Local energies of the spin-(½, 1) XY chain with a field along z

Each cell n ∈ ℤ has spins aₙ and bₙ of lengths ½ and 1 (ħ = 1), and

H = Σₙ [−aˣₙbˣₙ − bˣₙaˣₙ₊₁ − 0.25 (aʸₙbʸₙ + bʸₙaʸₙ₊₁ + aᶻₙ + bᶻₙ)].

Bound the ground-state energy per cell, e, by Barta's inequality with Jastrow functions.

Bounds are rounded outwards (lower ones down, upper ones and ⟨H⟩ up). Gaps come from the printed bounds.

No off-diagonal element in the z basis is positive. The ground state is then nonnegative, so for any ψ > 0, e is an average of the local energy Hψ/ψ per cell over configurations, and at least its minimum. For spins of length s and z component m, put ψ = φ Π √binomial(2s, s + m). A step from m to m ± 1 then contributes s ∓ m in place of a square root. A pattern lists the sites in the order a₁, b₁, a₂, … and repeats. In patterns, +, 0 and − are m = 1, 0 and −1.

For φ = 1 the local energy is −1.125 on ↑+, −1.375 on ↓+, −0.875 on ↓0, −0.375 on ↓− and −1.25 on ↑+↓+, and a search of all patterns finds nothing lower than −1.375.

For φ = Πₙ u^(aᶻₙ) v^(bᶻₙ) w^((bᶻₙ)²), lowering aᶻₙ and lowering bᶻₙ multiplies φ by u⁻¹ v⁻¹ w^(−2bᶻₙ + 1); lowering aᶻₙ and raising bᶻₙ, by u⁻¹ v w^(2bᶻₙ + 1); lowering bᶻₙ and lowering aᶻₙ₊₁, by u⁻¹ v⁻¹ w^(−2bᶻₙ + 1); lowering bᶻₙ and raising aᶻₙ₊₁, by u v⁻¹ w^(−2bᶻₙ + 1) (with the values before the move).

pattern | local energy | at u = 6/5, v = 4/3, w = 11/10
↑+ | −0.375 − 0.75u⁻¹v⁻¹w⁻¹ | −0.8011
↑0 | −0.125 − 0.375u⁻¹v⁻¹w − 0.625u⁻¹vw | −1.1467
↑− | 0.125 − 1.25u⁻¹vw⁻¹ | −1.1376
↓+ | −0.125 − 1.25uv⁻¹w⁻¹ | −1.1477
↓0 | 0.125 − 0.625uv⁻¹w − 0.375uvw | −1.15375
↑0↓0 | −0.1875(u⁻¹v⁻¹w + uvw) − 0.3125(u⁻¹vw + uv⁻¹w) | −1.1502
↓+↓0 | −0.625uv⁻¹w⁻¹ − 0.3125uv⁻¹w − 0.1875uvw | −1.1507

Each piece of the local energy depends on at most two consecutive spins, so a configuration is a path through overlapping words, and the lowest is a cycle. The table shows a few, including the lowest from a search of them all, the pattern ↓0, so e ≥ −1.15375.

For φ = Πₙ u^(aᶻₙ) v^(bᶻₙ) w^(2 (aᶻₙbᶻₙ + bᶻₙaᶻₙ₊₁)), lowering aᶻₙ and lowering bᶻₙ multiplies φ by u⁻¹ v⁻¹ w^(−2bᶻₙ₋₁ − 2bᶻₙ − 2aᶻₙ₊₁ + 1); lowering aᶻₙ and raising bᶻₙ, by u⁻¹ v w^(−2bᶻₙ₋₁ − 2bᶻₙ + 2aᶻₙ₊₁ − 1); lowering bᶻₙ and lowering aᶻₙ₊₁, by u⁻¹ v⁻¹ w^(−2aᶻₙ − 2bᶻₙ − 2bᶻₙ₊₁ + 1); lowering bᶻₙ and raising aᶻₙ₊₁, by u v⁻¹ w^(−2aᶻₙ + 2bᶻₙ + 2bᶻₙ₊₁ − 1).

pattern | local energy | at u = 6/5, v = 13/10, w = 19/20
↑+ | −0.375 − 0.75u⁻¹v⁻¹w⁻⁴ | −0.9653
↑0 | −0.125 − 0.375u⁻¹v⁻¹ − 0.625u⁻¹v | −1.0425
↑− | 0.125 − 1.25u⁻¹vw⁴ | −0.9780
↓+ | −0.125 − 1.25uv⁻¹w⁴ | −1.0648
↑+↓− | −0.1875(u⁻¹v⁻¹w² + uvw²) − 0.3125(u⁻¹vw⁻² + uv⁻¹w⁻²) | −1.0672
↑+↓+↑− | −0.125 − 0.25u⁻¹v⁻¹w² − (5/12)(u⁻¹v + uv⁻¹w²) | −1.06814
↑+↓+↑0↓0 | −0.125 − 0.28125u⁻¹v⁻¹ − 0.15625(u⁻¹vw⁻⁴ + uv⁻¹w⁻²) − 0.3125uv⁻¹w² − 0.09375uvw² | −1.0652

With words of four spins, the search finds no cycle below the pattern ↑+↓+↑−, so e ≥ −1.0682.

A matrix-product state of bond dimension 16 gives e ≤ −1.045061. Each row below optimizes one factor for every product of z components of its type. Distances count places in the order above. The factors printed above were simplified, so a row of the same type can do better. A gap is the distance to −1.045061 as a fraction of |e| ≈ 1.045061.

products | factors | e ≥ | gap | some lowest patterns | ⟨H⟩ in ψ | time
one site | 3 | −1.147 | 9.8% | ↑0, ↑−, ↓+ | −1.031 | 0.01 s
pairs, distance ≤ 1 | 5 | −1.068 | 2.2% | ↓+, ↑0↓0, ↑+↓+↑− | −1.04458 | 0.01 s
pairs, distance ≤ 2 | 7 | −1.059 | 1.3% | ↑0, ↓+, ↓0 | −1.04457 | 0.02 s
pairs, distance ≤ 3 | 9 | −1.059 | 1.3% | ↑0, ↓+, ↓− | −1.04465 | 0.03 s
pairs, distance ≤ 4 | 11 | −1.059 | 1.3% | ↑0, ↑+↓0, ↑0↓+ | −1.04456 | 0.2 s
degree ≤ 4, distance ≤ 1 | 7 | −1.065 | 1.9% | ↑0, ↑0↓0, ↑+↓+↑− | −1.04458 | 0.02 s
degree ≤ 4, distance ≤ 2 | 17 | −1.0497 | 0.44% | ↑0, ↓+, ↓0 | −1.04503 | 0.1 s

So local energies and that state give −1.0497 ≤ e ≤ −1.045061. The lower bound comes from the optimized factors of the row “degree ≤ 4, distance ≤ 2”, by a separate certificate that is not printed. For comparison, locally translation-invariant density matrices on six spins give e ≥ −1.045127 (0.3 s), a gap of 0.000066, which is 70 times narrower than the 0.004639 of local energies. Altogether, with those density matrices, −1.045127 ≤ e ≤ −1.045061.